Grand potential of free fermions on a two-dimensional net with coordination 5, 6 and 7 at T = 1

The infinite net has sites A, B and C in each cell (r₁,r₂). The bonds are A–A(1,0), A–B, A–C, A–C(−1,0), A–C(0,−1), B–B(1,0), B–C, B–C(−1,0), C–C(1,0) and their translates, where a bare letter means cell 0. Spinless fermions hop with the one-particle matrix h, whose elements are −1 on every bond, at zero chemical potential. With Boltzmann's constant 1, bound W = −T ln 2 − Ω, where Ω is the grand potential per site.

Bounds are rounded outwards (lower ones down, upper ones up), and the gaps between them come from the printed numbers.

Over h's eigenvalues ε, Ω = ⟨ε⟩/2 − T⟨ln 2cosh(ε/2T)⟩. So W is the mean of g(x) = ln cosh((1/2)√x) over the spectrum of x = h². As a sum of T ln(1 + x/ν²) over Matsubara frequencies ν, g has derivatives of alternating sign. The absolute entries of h map the site weights (3, 2, 3) to (17, 13, 19), at most 13/2 times as much, so x ≤ 169/4.

Summing the squares in a row of hᵏ gives the diagonal of h²ᵏ.
At A, h²: 6×1² = 6; h⁴: 6² + 4×3² + 5×2² + 10×1² = 102; h⁶: 3×18² + 2×17² + 14² + 10² + 4×8² + 2×6² + 6×4² + 14×3² + 2² + 8×1² = 2408.
At B, h²: 5×1² = 5; h⁴: 5² + 4×3² + 3×2² + 7×1² = 80; h⁶: 18² + 2×17² + 2×14² + 10² + 4×8² + 2×6² + 4×4² + 6×3² + 2×2² + 10×1² = 1858.
At C, h²: 7×1² = 7; h⁴: 7² + 4×3² + 8×2² + 7×1² = 124; h⁶: 2×20² + 2×18² + 2×17² + 16² + 14² + 4×8² + 2×6² + 6×4² + 12×3² + 3×2² + 8×1² = 3030.

For k = 0, 1, …, the moments mₖ = ⟨xᵏ⟩ begin 1, 6, 102, 2432, 66974, 1985296, 61483352, 5882439812/3. The means of (169/4 − x)xᵏ begin 145/4, 303/2, 3755/2, 35778, 1688711/2, 22395404.

A Gauss, Radau or Lobatto rule replaces the spectrum by a few weighted nodes with the same moments up to order K, fixing none, one or both ends of x's range as nodes. The others are the roots of a polynomial that is orthogonal under the weight which vanishes at those ends. The rule integrates a Hermite interpolant of g, whose remainder has one sign, so rules with a node at 0 give lower bounds and the others upper bounds.
K = 1: Lobatto gives (145/169) g(0) + (24/169) g(169/4), so W ≥ 0.363.
   Gauss gives g(6), so W ≤ 0.615.
K = 2: Radau gives (11/17) g(0) + (6/17) g(17), so W ≥ 0.488.
   Radau gives 0.9522 g(606/145) + 0.047824 g(169/4) ≈ 0.4292 + 0.1224, so W ≤ 0.552.
K = 3: Lobatto gives 0.5686 g(0) + 0.40944 g(3755/303) + 0.021914 g(169/4) ≈ 0 + 0.4488 + 0.0561, so W ≥ 0.504.
   Gauss, from the roots of 33x² − 910x + 2094, gives 0.8460 g(2.534) + 0.1540 g(25.04) ≈ 0.244 + 0.280, so W ≤ 0.524.
K = 4: Radau, from the roots of 1047x² − 38445x + 229181, gives 0.4595 g(0) + 0.45072 g(7.4885) + 0.089796 g(29.231) ≈ 0 + 0.33258 + 0.18090, so W ≥ 0.5134.
   Radau, from the roots of 360857x² − 8100090x + 15162886, gives 0.79773 g(2.061) + 0.19164 g(20.39) + 0.010627 g(169/4) ≈ 0.1900 + 0.3019 + 0.0272, so W ≤ 0.5191.
K = 5: Lobatto, from the roots of x² − 32.05019x + 161.0312, gives 0.4203 g(0) + 0.4623 g(6.239) + 0.112265 g(25.8114) + 0.005160 g(169/4) ≈ 0 + 0.29347 + 0.20806 + 0.01320, so W ≥ 0.5147.
   Gauss, from the roots of 105305x³ − 4830518x² + 49628125x − 61157674, gives 0.70168 g(1.4234) + 0.23702 g(12.956) + 0.061298 g(31.492) ≈ 0.1181 + 0.2687 + 0.1297, so W ≤ 0.5165.

Gaps are relative to the last row's midpoint, W ≈ 0.516, and some odd K are skipped.
K | W ≥ | W ≤ | gap/W
6 | 0.51550 | 0.51608 | 0.11%
7 | 0.51564 | 0.51584 | 0.039%
8 | 0.515738 | 0.515801 | 0.012%
10 | 0.5157604 | 0.5157678 | 0.0014%
12 | 0.51576317 | 0.51576400 | 0.00016%
13 | 0.51576338 | 0.51576368 | 5.8×10⁻⁵%
These rules and 20 exact moments took 0.1 s. The high-temperature series begins 3/4 − 17/32 + 38/45 − 569279/322560 ≈ −0.7017, with growing terms from the second on. At K = 8, knowing only x ≤ 169/2 gives W ≤ 0.515819, and having no ceiling W ≤ 0.515838, which multiply the gap by 1.3 and 1.6.

Now reverse the hopping's sign on the A–B bonds.
At A, h²: 6×1² = 6; h⁴: 6² + 5×2² + 14×1² = 70; h⁶: 14² + 2×13² + 2×12² + 6² + 2×4² + 14×3² + 10×2² + 8×1² = 1064.
At B, h²: 5×1² = 5; h⁴: 5² + 3×2² + 11×1² = 48; h⁶: 2×11² + 2×10² + 6² + 2×4² + 6×3² + 9×2² + 10×1² = 610.
At C, h²: 7×1² = 7; h⁴: 7² + 8×2² + 11×1² = 92; h⁶: 2×16² + 14² + 2×12² + 2×11² + 8² + 2×6² + 12×3² + 13×2² + 8×1² = 1542.
The moments become 1, 6, 70, 1072, 58010/3, 387536, …, first differing at m₂. With the same K for both models, it takes K = 3 to prove that this lowers Ω, by W ≥ 0.546 against the old bound, W ≤ 0.524.